Zero-point energy of ⁷⁹Br¹⁹F⁺ from local energies

The ²Π state of ⁷⁹Br¹⁹F⁺, not rotating and with electron spin ignored, is modelled in cm⁻¹ on the whole line by

H = −5.329 d²/dx² + V, V = 28050y² + 1700y³ + 600y⁴, y = 1 − e⁻ˣ < 1.

Here x = 2.2(r − 1.685) for a bond length r in Å, and the reduced mass 15.312 u gives the kinetic coefficient K = 5.329. V was fitted to CCSD(T)/def2-TZVPP energies from 1.50 to 1.99 Å (rms error 9 cm⁻¹ about its unrounded minimum) and made to keep a single well outside that range; the rounded numbers define H.

Enclose the lowest eigenvalue E₀, and test the spectroscopic formulas for ⁷⁹Br¹⁹F⁺ against it. All claims are about this model, not about experiment.

Bounds, including any figure marked "at least", are rounded outwards (lower ones down, upper ones up). Slacks and percentages come from the printed numbers.

Expanding, V = 28050(x² − 0.9394x³ + 0.5138x⁴ + …). Perturbation theory then gives levels Y₀₀ + ωₑ(v + ½) − ωₑxₑ(v + ½)², with ωₑ = 2√(5.329·28050) = 773.248860, ωₑxₑ = 4.710263 and Dunham's constant Y₀₀ = −0.001907.

A Morse curve D(y − η)² has levels (2v + 1)√(KD)(1 − η) − K(v + ½)². With D = 26865 and η = −0.00051, V minus that curve is about −0.006988 − 27.4y + 1185y² + 1700y³ + 600y⁴, which is at least −0.17 (lowest at y = 0.011). So

E₀ ≥ √(5.329·26865)·1.00051 − 5.329/4 − 0.17 ≥ 377.0.

For A = d/dx + W(y), H = K A†A + U with U = V − KW² + K(1 − y)dW/dy, so E₀ ≥ min U. A linear W repeats the Morse comparison. A term wy² in W would cancel the 1700y³ at w ≈ 2.20, and keeps U bounded below for |w| < √(600/5.329) = 10.6. Take

W = −0.4697 + 72.545y + 2.198y²,
U ≈ 385.4166 − 0.00121y − 7.762y² + 0.5402y³ + 574.3y⁴.

U has minima 385.3902 at y = −0.083 and 385.3906 at y = 0.082, so E₀ ≥ 385.390. That removes 99% of the Morse bound's slack. It is still 0.055 under the best upper bound below, 385.444726. In an uncertified grid solution the discarded K⟨A†A⟩ accounts for 2.2×10⁻⁵ cm⁻¹, and the rest is the mean of U above the bound.

From above, take φ = exp(−72.14x − 72.6e⁻ˣ). Integrating by parts, 145.2⟨yⁿ⁺¹⟩ = (0.92 − n)⟨yⁿ⟩ + n⟨yⁿ⁻¹⟩, so ⟨y⟩ = 0.006336, ⟨y²⟩ = 0.0068835614, ⟨y³⟩ = 3.607×10⁻⁵ and ⟨y⁴⟩ = 0.0001417. The kinetic energy is 5.329·72.14/2, and

E₀ ≤ ⟨H⟩ ≈ 192.21703 + 193.08390 + 0.06133 + 0.08502, at most 385.4473.

The local energy Hφ/φ ≈ 385.76 − 30.95y − 37.88y² + 1700y³ + 600y⁴ has variance σ² = 5.8163. Also V ≥ 26900(y + 0.002)² − 3, which puts E₁ above 1123. Temple's inequality, E₀ ≥ ⟨H⟩ − σ²/(E₁ − ⟨H⟩), then lowers ⟨H⟩ by 5.8163/(1123 − 385.4473) ≈ 0.00789, to E₀ ≥ 385.4393.

Now multiply φ by a polynomial F(y). Any positive ψ gives Barta's bound E₀ ≥ min Hψ/ψ, which is the factorization with W = −ψ′/ψ; a linear program chooses F for it. Temple's bound uses the F of lowest energy (Ritz's). Each slack is the distance below 385.444726, relative to the anharmonic shift |E₀ − ωₑ/2| = 1.18.

degree ≤ | Barta | slack | Temple | slack | Ritz (upper) | time
0 | −3798.5 | 355000% | 385.4393 | 0.46% | 385.4473 | 200 ms
2 | 366.2 | 1630% | 385.4399 | 0.41% | 385.4471 | 400 ms
4 | 385.23 | 18% | 385.444716 | 0.00085% | 385.444729 | 400 ms
6 | 385.434 | 0.91% | 385.444725 | 8.5×10⁻⁵% | 385.444726 | 700 ms
8 | 385.44445 | 0.023% | 385.444725 | 8.5×10⁻⁵% | 385.444726 | 1.4 s

Barta's certificate for degree ≤ 6 is F = 1 + 0.009864y + 0.0307y² − 0.7102y³ − 0.728y⁴ − 0.466y⁵ + 0.864y⁶. Its local energy dips to 385.4344 at y = −0.168, 385.4341 at y = −0.018 and 385.4342 at y = 0.119, while φ has an rms width of 0.083 in y. Sturm's theorem shows that neither F nor (H − 385.434)(Fφ)/φ has a root with y ≤ 1.

Barta's bound passes Temple's for φ alone at degree 8. For ⁷⁹Br¹⁹F⁺ the best enclosure is 385.444725 ≤ E₀ ≤ 385.444726 cm⁻¹. Hence ωₑ/2 = 386.62 is too high by at least 1.1, ωₑ/2 − ωₑxₑ/4 = 385.44686 is too high by at least 0.0021 and ωₑ/2 − ωₑxₑ/4 + Y₀₀ = 385.444957 is too high by at least 0.00023.

Gaps and ratios use the printed bounds unless stated. Intermediate decimals and uncertified values are each rounded from full precision. The final lower bound is the table's at degree 6, and the worked certificates are lower rungs.